A trapped particle with a non-parabolic dispersion

(a) A particle on the line has the energy K + 9x², with ħ = 1 and K = 9p⁸/4 + 9p²/4, where p is its momentum. Enclose its lowest level among odd states, written 9E₀.
(b) As in (a), with K = 18p⁸ + 9p²/4.
(c) As in (a), with K = 36p⁸ + 9p²/4.

Bounds are rounded outwards (lower ones down, upper ones up). Gaps and percentages come from the rounded numbers as printed.

(a) In momentum space the trap acts as the kinetic energy and K as the potential. Renaming p as x and dividing by 9 gives H = −d²/dx² + V. Here V = x⁸/4 + x²/4. Writing ψ = xf(|x|) makes f a radial function in 3 dimensions, with ∇²f = f″ + 2f′/x and weight x². Below, x stands for |x|.

For real W(x), integrating ‖f′ + Wf‖² by parts gives H = A†A + U, with A = d/dx + W and U = V + div W − W², where div W = W′ + 2W/x (it is enough to treat f that vanish near x = 0). As A†A ≥ 0, E₀ ≥ inf U, and a number lies under U if the difference can be written with no negative term.

With W = ax, U = x⁸/4 + (1/4 − a²)x² + 3a, and inf U is largest near a = 1.32. For W = 3x/2,
  div W = 9/2 and W² = 9x²/4
  U = x⁸/4 − 2x² + 9/2
  U − 13/5 = x⁸/4 − 2x² + 19/10 = (1/4)(x⁴ − 8/5)² + (4/5)(x² − 5/4)² + 1/100 ≥ 0
so E₀ ≥ 13/5 = 2.6.

Upper bound. The mean energy of any trial state is at least E₀. The state f = e^(−ax²/2) has ⟨xⁿ⁺²⟩/⟨xⁿ⟩ = (n + 3)/(2a), and kinetic energy 3a/2. So ⟨H⟩ = 3a/2 + 945/(64a⁴) + 3/(8a), which has a minimum near a = 2.11, and a = 2 gives E₀ ≤ 3 + 945/1024 + 3/16 = 4209/1024 < 4.111.

A more flexible state does better. Take f = (1 + x²)φ with φ = e^(−3x²/2), so that f′/φ = −3x³ − x. Averaging over the normalized φ², ⟨xⁿ⁺²⟩/⟨xⁿ⟩ = (n + 3)/6, so ⟨x²⟩ = 1/2, ⟨x⁴⟩ = 5/12, ⟨x⁶⟩ = 35/72, ⟨x⁸⟩ = 35/48, ⟨x¹⁰⟩ = 385/288 and ⟨x¹²⟩ = 5005/1728. Then
  norm = ⟨x⁴ + 2x² + 1⟩ = 5/12 + 1 + 1 = 29/12
  kinetic = ⟨9x⁶ + 6x⁴ + x²⟩ = 35/8 + 5/2 + 1/2 = 59/8
  potential = ⟨x¹²/4 + x¹⁰/2 + x⁸/4 + x⁶/4 + x⁴/2 + x²/4⟩ = 5005/6912 + 385/576 + 35/192 + 35/288 + 5/24 + 1/8 = 14029/6912
and E₀ ≤ (59/8 + 14029/6912)/(29/12) = 65005/16704 < 3.892.

So 2.600 ≤ E₀ ≤ 3.892, a gap of 34% of the height above the bottom of the well. Numerically (uncertified) E₀ ≈ 3.8091. On the same scale the lower bound misses it by 32%, and the upper bounds 4.111 and 3.892 by 7.9% and 2.2%.

(b) Here V = 2x⁸ + x²/4.

With W = ax, U = 2x⁸ + (1/4 − a²)x² + 3a, and inf U is largest near a = 1.96. For W = 2x,
  div W = 6 and W² = 4x²
  U = 2x⁸ − 15x²/4 + 6
  U − 15/4 = 2x⁸ − 15x²/4 + 9/4 = (x² − 3/4)²(2x⁴ + 3x² + 23/8) + (1/2)(x² − 9/8)² ≥ 0
so E₀ ≥ 15/4 = 3.75.

Upper bound. The state f = e^(−ax²/2) has ⟨xⁿ⁺²⟩/⟨xⁿ⟩ = (n + 3)/(2a), and kinetic energy 3a/2. So ⟨H⟩ = 3a/2 + 945/(8a⁴) + 3/(8a), which has a minimum near a = 3.18, and a = 3 gives E₀ ≤ 9/2 + 35/24 + 1/8 = 73/12 < 6.09.

A more flexible state does better. Take f = (1 + 3x²/2)φ with φ = e^(−9x²/4), so that f′/φ = −27x³/4 − 3x/2. Averaging over the normalized φ², ⟨xⁿ⁺²⟩/⟨xⁿ⟩ = (n + 3)/9, so ⟨x²⟩ = 1/3, ⟨x⁴⟩ = 5/27, ⟨x⁶⟩ = 35/243, ⟨x⁸⟩ = 35/243, ⟨x¹⁰⟩ = 385/2187 and ⟨x¹²⟩ = 5005/19683. Then
  norm = ⟨9x⁴/4 + 3x² + 1⟩ = 5/12 + 1 + 1 = 29/12
  kinetic = ⟨729x⁶/16 + 81x⁴/4 + 9x²/4⟩ = 105/16 + 15/4 + 3/4 = 177/16
  potential = ⟨9x¹²/2 + 6x¹⁰ + 2x⁸ + 9x⁶/16 + 3x⁴/4 + x²/4⟩ = 5005/4374 + 770/729 + 70/243 + 35/432 + 5/36 + 1/12 = 97691/34992
and E₀ ≤ (177/16 + 97691/34992)/(29/12) < 5.74.

So 3.75 ≤ E₀ ≤ 5.74, a gap of 36% of the height above the bottom of the well. Numerically (uncertified) E₀ ≈ 5.599. On the same scale the lower bound misses it by 33%, and the upper bounds 6.09 and 5.74 by 8.8% and 2.5%.

(c) Here V = 4x⁸ + x²/4.

With W = ax, U = 4x⁸ + (1/4 − a²)x² + 3a, and inf U is largest near a = 2.24. For W = 2x,
  div W = 6 and W² = 4x²
  U = 4x⁸ − 15x²/4 + 6
  U − 17/4 = 4x⁸ − 15x²/4 + 7/4 = (x² − 5/8)²(4x⁴ + 5x² + 1175/272) + (25/68)(x² − 33/80)² ≥ 0
so E₀ ≥ 17/4 = 4.25.

Upper bound. The state f = e^(−ax²/2) has ⟨xⁿ⁺²⟩/⟨xⁿ⟩ = (n + 3)/(2a), and kinetic energy 3a/2. So ⟨H⟩ = 3a/2 + 945/(4a⁴) + 3/(8a), which has a minimum near a = 3.64, and a = 4 gives E₀ ≤ 6 + 945/1024 + 3/32 = 7185/1024 < 7.02.

A more flexible state does better. Take f = (1 + 2x²)φ with φ = e^(−5x²/2), so that f′/φ = −10x³ − x. Averaging over the normalized φ², ⟨xⁿ⁺²⟩/⟨xⁿ⟩ = (n + 3)/10, so ⟨x²⟩ = 3/10, ⟨x⁴⟩ = 3/20, ⟨x⁶⟩ = 21/200, ⟨x⁸⟩ = 189/2000, ⟨x¹⁰⟩ = 2079/20000 and ⟨x¹²⟩ = 27027/200000. Then
  norm = ⟨4x⁴ + 4x² + 1⟩ = 3/5 + 6/5 + 1 = 14/5
  kinetic = ⟨100x⁶ + 20x⁴ + x²⟩ = 21/2 + 3 + 3/10 = 69/5
  potential = ⟨16x¹² + 16x¹⁰ + 4x⁸ + x⁶ + x⁴ + x²/4⟩ = 27027/12500 + 2079/1250 + 189/500 + 21/200 + 3/20 + 3/40 = 56667/12500
and E₀ ≤ (69/5 + 56667/12500)/(14/5) < 6.55.

So 4.25 ≤ E₀ ≤ 6.55, a gap of 36% of the height above the bottom of the well. Numerically (uncertified) E₀ ≈ 6.394. On the same scale the lower bound misses it by 34%, and the upper bounds 7.02 and 6.55 by 9.8% and 2.4%.